Confining the equilibrium size of ¹A₁ in two electrons on five charges 1/2 (square pyramid)

Two electrons move in the continuum around fixed point charges: X(1) is the apex of a square pyramid with every edge R, and X(2), X(3), X(4) and X(5) go round its base. In atomic units Ĥ = h₁ + h₂ + 1/r₁₂ + C/R, with h = −∇²/2 − (1/2)/r_X(1) − (1/2)/r_X(2) − (1/2)/r_X(3) − (1/2)/r_X(4) − (1/2)/r_X(5). Here C/R is the centres' exact repulsion, so C is 8·(1/4)/1 + 2·(1/4)/1.414 ≈ 2.354. The point group is C4v, with X(1) at (0, 0, 0.57)R and X(2) at (0.71, 0, −0.14)R and the others placed by symmetry. E(R) is the lowest level in ¹A₁ (totally symmetric). Where is its minimum, with the shape held fixed?

Bounds are rounded outwards (lower ones down, upper ones up), C is rounded down in the bound for small R, and each chord's constant term comes from its rounded slope. Gaps and percentages come from the printed numbers, and the gaps are rounded up.

At each size, h is replaced by certified lower bounds on its levels, and 1/r₁₂ by the smaller (Q r₁₂ Q)⁻¹ on a set Q of orbital pairs. That is Bazley's lower bound on E, and it also gives a ρ below the next level. A normalized ψ of K correlated Gaussians gives the upper bound λ, with residual r = (Ĥ − λ)ψ. For a shift c that makes Ĥ + c positive, (Ĥ − E)(Ĥ − ρ)/(Ĥ + c) ≥ 0. This weighted form of Temple's inequality puts E within the gap μ(ρ + c)/(ρ − λ) of λ, for a certified μ ≥ ⟨r|(Ĥ + c)⁻¹|r⟩, rounded up far enough to cover the rounding of λ. An uncertified scan with a small basis locates the well and guides the choice of sizes. At R = 2.01, where ρ = −0.261 and c = 1.92:

K | λ | weighted gap
8 | −0.6327 | 0.00294·1.659/0.3717 ≤ 0.0132
16 | −0.63369 | 0.000613·1.659/0.37269 ≤ 0.00273
32 | −0.633892 | 7.99×10⁻⁵·1.659/0.372892 ≤ 0.000356
64 | −0.6339184 | 9.55×10⁻⁶·1.659/0.3729184 ≤ 0.0000425
128 | −0.63392139 | 1.13×10⁻⁶·1.659/0.37292139 ≤ 0.00000503

The well's lowest upper bound is U = −0.63392139, at R = 2.01. Other sizes, each with its own c, can do with fewer Gaussians where they lie well above that:

R | Bazley | ρ | K | λ | weighted gap | best lower bound L | seconds
1.1 | −0.4636 | 0.222 | 8 | −0.4344 | 0.00412·2.983/0.6564 ≤ 0.0188 | −0.4532 | 7.5
1.78 | −0.6425 | −0.178 | 32 | −0.628112 | 7.64×10⁻⁵·1.87/0.450112 ≤ 0.000318 | −0.628430 | 12
1.965 | −0.6469 | −0.251 | 128 | −0.63374043 | 1.55×10⁻⁶·1.682/0.38274043 ≤ 0.00000682 | −0.63374725 | 77
1.999 | −0.6466 | −0.258 | 128 | −0.63391237 | 1.24×10⁻⁶·1.675/0.37591237 ≤ 0.00000553 | −0.63391790 | 81
2.01 | −0.6465 | −0.261 | 128 | −0.63392139 | 1.13×10⁻⁶·1.659/0.37292139 ≤ 0.00000503 | −0.63392642 | 79
2.019 | −0.6463 | −0.262 | 128 | −0.63391257 | 1.09×10⁻⁶·1.643/0.37191257 ≤ 0.00000482 | −0.63391739 | 82
2.055 | −0.6459 | −0.269 | 128 | −0.63373809 | 1.30×10⁻⁶·1.636/0.36473809 ≤ 0.00000584 | −0.63374393 | 73
2.25 | −0.6434 | −0.291 | 32 | −0.629577 | 8.18×10⁻⁵·1.513/0.338577 ≤ 0.000366 | −0.629943 | 11
3.5 | −0.5635 | −0.346 | 8 | −0.5564 | 0.00295·1.072/0.2104 ≤ 0.0151 | −0.5635 | 6.4
7.5 | −0.3843 | −0.346 | 8 | −0.3816 | 0.00412·0.721/0.0356 ≤ 0.0835 | −0.3843 | 6.2
16 | −0.2923 | −0.285 | 8 | −0.2912 | 0.000215·1.058/0.0062 ≤ 0.0367 | −0.2923 | 16

Scaling lengths by R turns R²Ĥ into a kinetic energy plus R times a fixed potential, so R²E is concave and lies above its chords. Between sizes a and b, R²(E − U) is therefore at least its own chord less |U|(R − a)(b − R). Give each size with L > U the reach w = R√((L − U)/|U|), rounded down. By Cauchy–Schwarz, E stays above U between two sizes whose reaches add up to more than the step between them:

R | L − U | w | w + next w, against the step
1.1 | 0.18072139 | 0.587 | 0.752 > 0.68
1.78 | 0.00549139 | 0.165 | 0.1975 > 0.185
1.965 | 0.00017414 | 0.0325 | 0.03719 > 0.034
1.999 | 0.00000349 | 0.00469 | —
2.01 | −0.00000503 | no reach | —
2.019 | 0.00000400 | 0.00507 | 0.03937 > 0.036
2.055 | 0.00017746 | 0.0343 | 0.2123 > 0.195
2.25 | 0.00397839 | 0.178 | 1.338 > 1.25
3.5 | 0.07042139 | 1.16 | 5.86 > 4
7.5 | 0.24962139 | 4.7 | 16.4 > 8.5
16 | 0.34162139 | 11.7 | —

For small R, uniting the centres and dropping the electrons' repulsion (1s², charge 5/2) gives E ≥ −6.25 + 2.3535/R, which is at least −0.37 up to R = 0.4. Its reach there is 0.258, and 0.845 > 0.7 joins it to R = 1.1. For large R, the lowest level of h is above −0.2516 at R = 16 and never falls on stretching (Lieb and Simon), so from there on E ≥ −0.5032 > U. Over all R, then, E is lowest between R = 1.999 and 2.019 (±0.50%). The chords there, rounded down to R²E ≥ 2.55333115 − 2.54450611R and 2.56437306 − 2.54999960R, keep E above −0.6339279 and −0.6339267, so that minimum is in [−0.6339279, −0.63392139]. The minimum is between 0.38392139 and 0.3839279 below separated centres with one 1s electron on a charge 1/2 and one 1s electron on another charge 1/2 (−1/8 − 1/8 = −0.25), a depth known to ±0.00085%. Other ways of breaking up, or of changing shape, may lie lower. Bazley's bounds alone first exceed U at R = 1.1 and 3.5, going outwards.